Exact dimer ground states of a spin-(½, ½, 3/2, 3/2) chain with two dimers per cell

Each cell n ∈ ℤ has spins aₙ, bₙ, cₙ and dₙ of lengths ½, ½, 3/2 and 3/2 (ħ = 1), in that order. With Tₙ = aₙ + bₙ and Uₙ = cₙ + dₙ,

H = D + λV, D = Σₙ [0.5 Tₙ² + 0.5 Uₙ²], V = Σₙ [dₙ·Tₙ₊₁ + cₙ·Tₙ + aₙ·Uₙ + 2 bₙ·Uₙ].

Singlets on these dimers have energy 0. Bracket the range −λ₋ ≤ λ ≤ λ₊ in which no state is lower.

Bounds are rounded outwards (lower ones down, upper ones up), but values after ≈ are rounded to the nearest. Percentages come from the printed bounds.

If C is a spin, or a sum of spins, outside a dimer of total spin T, and has length at most ℓ, then −r T²/2 ≤ C·T ≤ ℓ T²/2, with r = 1 for ℓ = ½ and ℓ + 1 otherwise, the triplet being the worst case. H ≥ 0 as long as each dimer's term in D pays for its terms in λV.

For λ > 0, the terms of V, grouped by dimer, obey (dₙ₋₁ + cₙ)·Tₙ ≥ −4 Tₙ²/2 and (aₙ + bₙ)·Uₙ + bₙ·Uₙ ≥ −(2 + 1) Uₙ²/2, so λ₊ ≥ 1/4. H is also the sum of the translates of

0.5 T₂² + 0.5 U₂² + λ[d₁·T₂ + c₂·T₂ + a₂·U₂ + 2 b₂·U₂],

which on d₁…d₂ first turns negative at |λ| = 0.3015 for total spin ½, 0.3469 for 3/2, 0.5013 for 5/2 and 0.7333 for 7/2 (and no sooner for any other), so λ₊ ≥ 0.301.

Any state with ⟨λV⟩ < 0 wins once |λ| > ⟨D⟩/|⟨V⟩|. Trial states that gained little or nothing are left out. As a product state that repeats every two cells, couple b₁ + d₁ (spin 2) with c₁ to total spin ½, pointing up, so that ⟨b₁·c₁⟩ = −9/8, ⟨c₁·d₁⟩ = −27/8, ⟨bᶻ₁⟩ = 1/4, ⟨dᶻ₁⟩ = 3/4 and ⟨cᶻ₁⟩ = −1/2; likewise b₂ + d₂ with c₂, pointing down; point a₁ up and a₂ down. Per cell this has ⟨D⟩ = 5/4 and ⟨V⟩ = −41/16, so λ₊ ≤ 20/41 ≈ 0.4878. The best state of a finite run, with singlets elsewhere, gives λ₊ ≤ 0.4155 on c₁…d₂ (total spin 1) and 0.3977 on a₁…d₂ (0). Matrix-product states of bond dimension χ give λ₊ ≤ 1.6494/4.7588 ≤ 0.3466 (χ = 4), 1.5636/4.6267 ≤ 0.338 (χ = 8) and 1.5509/4.5947 ≤ 0.3376 (χ = 16). Sharing each term among its copies in a cluster, equally or optimally, gives these lower bounds on λ₊:

best cluster tried of each length | equal shares | optimized | short of 0.3376 by | time
d₁…d₂ | 0.301 | 0.301 | 11% | 0.04 s
c₁…d₂ | 0.307 | 0.3286 | 2.7% | 0.1 s
a₁…c₂ | 0.270 | 0.3299 | 2.3% | 0.1 s
d₁…c₃ | 0.3129 | 0.3300 | 2.3% | 0.8 s
b₁…b₃ | 0.260 | 0.3322 | 1.6% | 4 s

So 0.3322 ≤ λ₊ ≤ 0.3376. The lower bound comes from the row b₁…b₃, and the upper from the state with χ = 16, by separate certificates that are not printed.

For λ < 0, the terms of −V, grouped by dimer, obey −(dₙ₋₁ + cₙ)·Tₙ ≥ −3 Tₙ²/2 and −(aₙ + bₙ)·Uₙ − bₙ·Uₙ ≥ −(1 + 1/2) Uₙ²/2, so λ₋ ≥ 1/3. H is also the sum of the translates of

(1/6) T₁² + (1/3) T₂² + 0.5 U₁² + λ[d₁·T₂ + c₁·T₁ + a₁·U₁ + 2 b₁·U₁],

which on a₁…b₂ first turns negative at |λ| = 0.5643 for total spin 0, 0.5393 for 1, 0.5473 for 2 and 0.6102 for 3 (and no sooner for any other), so λ₋ ≥ 0.539.

As a product state that repeats every two cells, point a₁, b₁, c₁, d₂ up and d₁, a₂, b₂, c₂ down. Per cell this has ⟨D⟩ = 5/2 and ⟨V⟩ = 3, so λ₋ ≤ 5/6 ≈ 0.8333. Finite runs give λ₋ ≤ 0.6513 on c₁…d₂ (total spin 2) and 0.6390 on a₁…d₂ (1). Matrix-product states give λ₋ ≤ 2.0899/3.5619 ≤ 0.5868 (χ = 4), 1.5886/2.8586 ≤ 0.5558 (χ = 8), 1.4646/2.6556 ≤ 0.5516 (χ = 16) and 1.4617/2.6567 ≤ 0.5502 (χ = 32). Clusters give these lower bounds on λ₋:

best cluster tried of each length | equal shares | optimized | short of 0.5502 by | time
d₁…d₂ | 0.4849 | 0.4849 | 12% | 0.03 s
a₁…b₂ | 0.523 | 0.539 | 2.0% | 0.03 s
d₁…b₃ | 0.397 | 0.5409 | 1.7% | 0.09 s
d₁…c₃ | 0.477 | 0.5420 | 1.5% | 1 s
b₁…b₃ | 0.425 | 0.5415 | 1.6% | 4 s

So 0.542 ≤ λ₋ ≤ 0.5502. The lower bound comes from the row d₁…c₃, and the upper from the state with χ = 32, by separate certificates that are not printed.